Two-electron density-matrix bounds for phosphirane (C₂H₅P), (10e, 10o)

The model geometry is Cs, with these bond lengths in Å: C1–C2 1.49; each C–P 1.86; C1–H1, C2–H4 1.09; C1–H2, C2–H3 1.09; P–H5 1.43. Angles: H1–C1–C2 118°, H2–C1–C2 118°, H5–P–C1 95°. Dihedrals: P–C1–C2–H3 −107°, H1–C1–C2–P −110°, H5–P–C1–C2 about −92°. H is the Coulomb Hamiltonian of 10 electrons in the 10 natural orbitals of a ¹A′ CASSCF/cc-pVDZ solution, with 11 inner orbitals (8 a′, 3 a″) kept full. This finite model is defined by its integrals in double precision, and its lower bounds say nothing about the continuum.

Orbitals (Cs labels; main atomic weights):
1 (a′): σ(C–C, C–H); C 2s 42%, H1/H2/H3/H4 1s 34%
2 (a″): σ(C–H); H1/H2/H3/H4 1s 43%, C 2s 30%
3 (a′): σ(C–H); C 2p 62%, H1/H2/H3/H4 1s 37%
4 (a″): σ(C–H); C 2p 50%, H1/H2/H3/H4 1s 50%
5 (a′): σ(C1–C2); C 2p 86%
6 (a″): σ*(C1–C2); C 2p 42%, C 2s 41%
7 (a′): σ*(C–H); H2/H3 1s 40%, C 2p 32%
8 (a′): σ*(C–H); H1/H4 1s 36%, C 2s 26%, C 2p 16%
9 (a″): σ*(C–H); C 2p 47%, H1/H4 1s 26%
10 (a″): σ*(C1–C2); C 2p 48%, H2/H3 1s 22%

The determinant Φ with occupations |2222200000⟩ lies at −419.3501 hartree. E is H's lowest singlet eigenvalue, in millihartree (mEh) from there, and −E will be called the correlation energy. How closely does each positivity condition bound E, and what does it forbid?

Energy bounds are rounded outwards (lower ones down, upper ones up). The gaps and percentages that follow come from the printed numbers, and are rounded down where marked ≥.

⟨H⟩ is linear in the one- and two-electron density matrices (the moments), so its minimum under conditions that every state obeys is a lower bound, here certified in interval arithmetic. The minimizing moments are called the optimum. With annihilators a, occupations n = a†a and their total N, ⟨B†B⟩ ≥ 0 for any linear combination B of monomials aa (D), a†a† (Q) or a†a (G). For aaa (T1) or a†aa (T2), the three-electron terms cancel in ⟨B†B + BB†⟩ ≥ 0. The moments are spin-invariant, and obey the sum rules ⟨X(N − 10)⟩ = ⟨XS_z⟩ = 0 for X = 1 or a†a. So the 10 electrons form 15 singlet and 30 triplet pairs, as do the 10 holes. The 1,355 distinct moments fill blocks of these sizes.
operators | A′ | A″
D, Q, spin 0 | 30 | 25
D, Q, spin 1 | 20 | 25
G, spin 0 | 50 | 50
G, spin 1 | 50 | 50
T1, spin 1/2 | 165 | 165
T1, spin 3/2 | 60 | 60
T2, spin 1/2 | 500 | 500
T2, spin 3/2 | 225 | 225

H couples Φ by V = 118 mEh to a function with occupations |2211201010⟩ that lies Δ = 2247 above it, so those two alone reach about Δ/2 − √(V² + Δ²/4) = −6.2. Full CI (9,752 ¹A′ functions) gives a state Ψ with the leading weights |2222200000⟩ 0.952, |2211201010⟩ 0.0039, |2222020000⟩ 0.0026, |2122100101⟩ 0.0018, |1222120000⟩ 0.0018, |2222010001⟩ 0.0017 and occupations 1.984, 1.982, 1.980, 1.978, 1.977, 0.023, 0.019, 0.019, 0.018, 0.018. Ψ proves E ≤ −95.463 and is numerically exact, so a lower bound's gap to that is its own slack. Among cheaper upper bounds, CISD (182 functions) gives −91.6, CISDT (1,030 functions) gives −91.9 and CISDTQ (3,328 functions) gives −95.396.

In the ladder, Pauli caps each spin orbital at one electron. An eigenvalue is the least value of a condition's mean square over B with coefficients of norm 1, and the last column has those below −10⁻⁵ of the next two conditions, at each optimum.
conditions | E ≥ | gap | gap over −E | seconds | eigenvalues
D | −7551 | 7455.537 | 7810% | 0.7 | Q −3.9, G −20
D+Pauli | −5389 | 5293.537 | 5545% | 0.8 | Q −1.0, G −7.0
DQ | −2013 | 1917.537 | 2009% | 0.8 | G −4.0, T1 −0.50
DG | −110.39 | 14.927 | 16% | 1.1 | Q −0.023, T1 −0.020
DQG | −106.86 | 11.397 | 12% | 1.2 | T1 −0.0053, T2 −0.0082
DQG+T1 | −98.13 | 2.667 | 2.8% | 3.0 | T2 −0.0024
DQG+T2 | −95.666 | 0.203 | 0.21% | 30 | –
DQG+T1+T2 | −95.666 | 0.203 | 0.21% | 33 | –

D alone lets orbital 2 [σ(C–H)] hold 4.55 electrons, and Pauli closes 29% of the D gap.

The D+Pauli optimum violates Q, for example on orbitals 1 [σ(C–C, C–H)] and 4 [σ(C–H)]. For B = a†₁↑a†₄↑, B†B = (1−n₁↑)(1−n₄↑) = 1 − n₁↑ − n₄↑ + n₁↑n₄↑ has the rounded mean 0.000 in Ψ, but −0.912 in that optimum. In all, Q closes 64% of the D+Pauli gap. Imposing this inequality alone gives E ≥ −5263, or 3.7% of the gain from Q. All of Q on these 2 orbitals gives E ≥ −5212, or 5.2% of that gain.

The DQ optimum violates G, for example on orbitals 5 [σ(C1–C2)], 6 [σ*(C1–C2)] and 7, 9 [σ*(C–H)]. Take B₁ = a†₅↑a₆↑ and B₂ = a†₇↓a₉↓.
rounded mean of | Ψ | DQ
B₁†B₁ = (1−n₅↑)n₆↑ = n₆↑ − n₅↑n₆↑ | 0.005 | 0.234
B₂†B₂ = (1−n₇↓)n₉↓ = n₉↓ − n₇↓n₉↓ | 0.009 | −0.172
B₁†B₂ = a†₆↑a₅↑a†₇↓a₉↓ = a†₆↑a†₇↓a₉↓a₅↑ | 0.000 | −1.050
The last column's −0.172 for B₂ is already impossible, and the cross term makes it worse. For B = B₁ + B₂, ⟨B†B⟩ = 0.234 − 0.172 − 2×1.050 = −2.038, against 0.014 in Ψ. In all, G closes 99.4% of the DQ gap. Imposing this 2×2 block alone gives E ≥ −2011, or 0.1% of the gain from G. All of G on these 4 orbitals gives E ≥ −2008, or 0.3% of that gain.

The DG optimum violates Q, for example on orbitals 1 [σ(C–C, C–H)] and 6 [σ*(C1–C2)]. Take B₁ = a†₆↑a†₆↓ and B₂ = a†₁↑a†₁↓.
rounded mean of | Ψ | DG
B₁†B₁ = (1−n₆↑)(1−n₆↓) = 1 − n₆↑ − n₆↓ + n₆↑n₆↓ | 0.9834 | 0.9847
B₂†B₂ = (1−n₁↑)(1−n₁↓) = 1 − n₁↑ − n₁↓ + n₁↑n₁↓ | 0.0018 | 0.0005
B₁†B₂ = a₆↓a₆↑a†₁↑a†₁↓ = a†₁↑a†₁↓a₆↓a₆↑ | −0.0300 | −0.0460
In the last column the cross term's size exceeds the Cauchy–Schwarz limit √(0.9847×0.0005) = 0.0222. For B = B₁ + 14B₂, ⟨B†B⟩ = 0.9847 + 196×0.0005 − 28×0.0460 = −0.2053, against 0.4962 in Ψ. In all, Q closes 24% of the DG gap. Imposing this 2×2 block alone gains next to nothing. All of Q on these 2 orbitals gains next to nothing.

The DQG optimum violates T1, for example on orbitals 1 [σ(C–C, C–H)], 5 [σ(C1–C2)] and 6, 10 [σ*(C1–C2)]. Take B₁ = a₁₀↑a₅↓a₅↑, B₂ = a₆↑a₅↓a₅↑ and B₃ = a₆↑a₁↓a₁↑, with {B₁†, B₃} = 0 (braces are anticommutators).
rounded mean of | Ψ | DQG
{B₁†, B₁} = n₅↑n₅↓n₁₀↑ + (1−n₅↑)(1−n₅↓)(1−n₁₀↑) = 1 − n₅↑ − n₅↓ − n₁₀↑ + n₅↑n₅↓ + n₅↑n₁₀↑ + n₅↓n₁₀↑ | 0.0078 | 0.0059
{B₂†, B₂} = n₅↑n₅↓n₆↑ + (1−n₅↑)(1−n₅↓)(1−n₆↑) | 0.0070 | 0.0059
{B₃†, B₃} = n₁↑n₁↓n₆↑ + (1−n₁↑)(1−n₁↓)(1−n₆↑) | 0.0070 | 0.0050
{B₁†, B₂} = [n₅↑n₅↓ − (1−n₅↑)(1−n₅↓)]a†₁₀↑a₆↑ = −(1 − n₅↑ − n₅↓)a†₁₀↑a₆↑ | 0.0062 | 0.0060
{B₂†, B₃} = [n₆↑ + (1−n₆↑)]a†₅↑a†₅↓a₁↓a₁↑ = a†₅↑a†₅↓a₁↓a₁↑ | 0.0021 | 0.0036
For B = B₁ − B₂ + B₃, the last column gives ⟨B†B + BB†⟩ = 0.0059 + 0.0059 + 0.0050 − 2×0.0060 − 2×0.0036 = −0.0024, against 0.0052 in Ψ. In all, T1 closes 77% of the DQG gap. Imposing this 3×3 block alone gives E ≥ −106.84, or 0.2% of the gain from T1. All of T1 on these 4 orbitals gives E ≥ −106.63, or 2.6% of that gain.

The DQG optimum violates T2, for example on orbitals 5 [σ(C1–C2)] and 6, 10 [σ*(C1–C2)]. Take B₁ = a†₆↓a₁₀↑a₅↑ and B₂ = a†₆↓a₆↑a₅↑.
rounded mean of | Ψ | DQG
{B₁†, B₁} = n₅↑(1−n₆↓)n₁₀↑ + (1−n₅↑)n₆↓(1−n₁₀↑) = n₆↓ − n₅↑n₆↓ + n₅↑n₁₀↑ − n₆↓n₁₀↑ | 0.0082 | 0.0066
{B₂†, B₂} = n₅↑n₆↑(1−n₆↓) + (1−n₅↑)(1−n₆↑)n₆↓ | 0.0048 | 0.0023
{B₁†, B₂} = [n₅↑(1−n₆↓) − (1−n₅↑)n₆↓]a†₁₀↑a₆↑ = (n₅↑ − n₆↓)a†₁₀↑a₆↑ | 0.0054 | 0.0056
In the last column the cross term's size exceeds the Cauchy–Schwarz limit √(0.0066×0.0023) = 0.0039. For B = B₁ − B₂, ⟨B†B + BB†⟩ = 0.0066 + 0.0023 − 2×0.0056 = −0.0023, against 0.0022 in Ψ. In all, T2 closes 98% of the DQG gap. Imposing this 2×2 block alone gives E ≥ −106.75, or 1.0% of the gain from T2. All of T2 on these 3 orbitals gives E ≥ −106.72, or 1.3% of that gain.

T2 closes 92% of the DQG+T1 gap. Its eigenvalue −0.0024 at that optimum belongs to B = 0.23 n₉↑a₃↑ − 0.23 a†₇↑a₉↑a₄↑ − 0.23 a†₉↑a₇↑a₄↑ − 0.22 a†₃↓a₄↓a₄↑ + 0.20 a†₁₀↑a₉↑a₅↑ + …

The optima's moments, here and above, are uncertified. In this selection, n with no arrow counts both spins, and S is an orbital's spin.
rounded mean of | Ψ | DQG+T1+T2 | DQG+T1 | DQG | DQ
n₁ | 1.984 | 1.984 | 1.984 | 1.981 | 1.000
n₂ | 1.982 | 1.982 | 1.982 | 1.979 | 1.000
n₃ | 1.980 | 1.980 | 1.980 | 1.979 | 1.000
n₄ | 1.978 | 1.978 | 1.976 | 1.976 | 1.000
n₅ | 1.977 | 1.977 | 1.975 | 1.975 | 1.000
n₆ | 0.023 | 0.023 | 0.024 | 0.023 | 1.000
n₇ | 0.019 | 0.019 | 0.021 | 0.024 | 1.000
n₈ | 0.019 | 0.019 | 0.021 | 0.021 | 1.000
n₉ | 0.018 | 0.019 | 0.018 | 0.021 | 1.000
n₁₀ | 0.018 | 0.018 | 0.019 | 0.022 | 1.000
a†₆↑a†₆↓a₅↓a₅↑ | −0.051 | −0.051 | −0.051 | −0.053 | −0.059
a†₉↑a†₉↓a₄↓a₄↑ | −0.035 | −0.035 | −0.036 | −0.036 | −0.035
a†₇↑a†₇↓a₃↓a₃↑ | −0.034 | −0.034 | −0.039 | −0.041 | −0.030
S₃·S₄ | −0.004 | −0.004 | −0.003 | −0.003 | 0.491

So −95.666 ≤ E ≤ −95.463. CISD provably holds at least 91.6/106.86 ≥ 85.7% of the correlation energy by DQG, and 91.6/95.666 ≥ 95.7% by DQG+T1+T2.